Testing whether energies add for a quadratic-plus-sextic potential in two dimensions

(a) A particle in two dimensions has H = −∇² + V with V = r⁶/2 + r² (ħ²/2m = 1). E₀ is its lowest energy with angular momentum ℓ = 2. Writing ψ = r²e^(2iθ)f(r) makes f a radial function in 6 dimensions, with ∇²f = f″ + 5f′/r and weight r⁵. Let e₁ and e₂ be the corresponding energies with V replaced by V₁ = r² and by V₂ = r⁶/2. Prove or refute the claim E₀ ≥ e₁ + e₂.
(b) As in (a), with V = 2r⁶ + r² and V₂ = 2r⁶.
(c) As in (a), with V = 9r⁶ + r² and V₂ = 9r⁶.

Bounds are rounded outwards (lower ones down, upper ones up). Percentages and bounds on e₁ + e₂ come from the rounded numbers as printed.

(a) Adding the two Hamiltonians counts the kinetic energy twice, so the claim is not automatic. For real W(r), integrating ‖f′ + Wf‖² by parts gives H = A†A + U, with A = d/dr + W and U = V + div W − W², where div W = W′ + 5W/r (it is enough to treat f that vanish near r = 0). As A†A ≥ 0, H ≥ inf U, and a number lies under U if the difference can be written with no negative term.

For V₁. With W = ar, U = (1 − a²)r² + 6a, and inf U is largest near a = 1.00. For W = r,
  div W = 6 and W² = r²
  U = 6
so e₁ ≥ 6.

For V₂. With W = ar, U = r⁶/2 − a²r² + 6a, and inf U is largest near a = 1.92. For W = 2r,
  div W = 12 and W² = 4r²
  U = r⁶/2 − 4r² + 12
  U − 15/2 = r⁶/2 − 4r² + 9/2 = (1/2)r²(r² − 2)² + 2(r² − 3/2)² ≥ 0
so e₂ ≥ 15/2 = 7.5.

For V. The state f = e^(−ar²/2) has ⟨rⁿ⁺²⟩/⟨rⁿ⟩ = (n + 6)/(2a), and kinetic energy 3a. So ⟨H⟩ = 3a + 30/a³ + 3/a, which has a minimum near a = 2.45, and a = 5/2 gives E₀ ≤ 15/2 + 48/25 + 6/5 = 531/50 = 10.62.

So E₀ ≤ 10.62 < 13.50 ≤ e₁ + e₂, and the claim is false. Numerically (uncertified) e₁ ≈ 6.000, e₂ ≈ 9.100 and E₀ ≈ 10.416, so the sum is off by 45% of the height above the bottom of the well.

(b) For V₁. With W = ar, U = (1 − a²)r² + 6a, and inf U is largest near a = 1.00. For W = r,
  div W = 6 and W² = r²
  U = 6
so e₁ ≥ 6.

For V₂. With W = br² + a/r, U = 2r⁶ − b²r⁴ + (7b − 2ab)r + (4a − a²)/r², and inf U is largest near a = 0.396 and b = 2.52. For W = 5r²/2 + 2/(5r),
  div W = 35r/2 + 8/(5r²) and W² = 25r⁴/4 + 2r + 4/(25r²)
  U = 2r⁶ − 25r⁴/4 + 31r/2 + 36/(25r²)
  r²(U − 62/5) = 2r⁸ − 25r⁶/4 + 31r³/2 − 62r²/5 + 36/25 = (r − 6/5)²[(r − 2/3)²(2r⁴ + 112r³/15 + 3437r²/300 + 21r/2 + 9/4) + 331r³/1800 + 88r²/675] + 2623r⁵/27000 + 689r⁴/22500 ≥ 0
so e₂ ≥ 62/5 = 12.4.

For V. The state f = e^(−ar²/2) has ⟨rⁿ⁺²⟩/⟨rⁿ⟩ = (n + 6)/(2a), and kinetic energy 3a. So ⟨H⟩ = 3a + 120/a³ + 3/a, which has a minimum near a = 3.39, and a = 3 gives E₀ ≤ 9 + 40/9 + 1 = 130/9 < 14.45.

So E₀ ≤ 14.45 < 18.40 ≤ e₁ + e₂, and the claim is false. Numerically (uncertified) e₁ ≈ 6.000, e₂ ≈ 12.870 and E₀ ≈ 13.813, so the sum is off by 37% of the height above the bottom of the well.

(c) For V₁. With W = ar, U = (1 − a²)r² + 6a, and inf U is largest near a = 1.00. For W = r,
  div W = 6 and W² = r²
  U = 6
so e₁ ≥ 6.

For V₂. With W = br² + a/r, U = 9r⁶ − b²r⁴ + (7b − 2ab)r + (4a − a²)/r², and inf U is largest near a = 0.396 and b = 4.43. For W = 35r²/8 + 7/(16r),
  div W = 245r/8 + 7/(4r²) and W² = 1225r⁴/64 + 245r/64 + 49/(256r²)
  U = 9r⁶ − 1225r⁴/64 + 1715r/64 + 399/(256r²)
  r²(U − 23029/1280) = 9r⁸ − 1225r⁶/64 + 1715r³/64 − 23029r²/1280 + 399/256 = (r − 1)²[r(r − 1/2)²(9r³ + 17137r²/640 + 20441r/640 + 57071/2560) + (1271/1280)(r − 5/4)² + 269r/10240 + 29/4096] + 143r⁷/640 ≥ 0
so e₂ ≥ 23029/1280 > 17.99.

For V. The state f = e^(−ar²/2) has ⟨rⁿ⁺²⟩/⟨rⁿ⟩ = (n + 6)/(2a), and kinetic energy 3a. So ⟨H⟩ = 3a + 540/a³ + 3/a, which has a minimum near a = 4.87, and a = 5 gives E₀ ≤ 15 + 108/25 + 3/5 = 498/25 = 19.92.

So E₀ ≤ 19.92 < 23.99 ≤ e₁ + e₂, and the claim is false. Numerically (uncertified) e₁ ≈ 6.000, e₂ ≈ 18.744 and E₀ ≈ 19.397, so the sum is off by 28% of the height above the bottom of the well.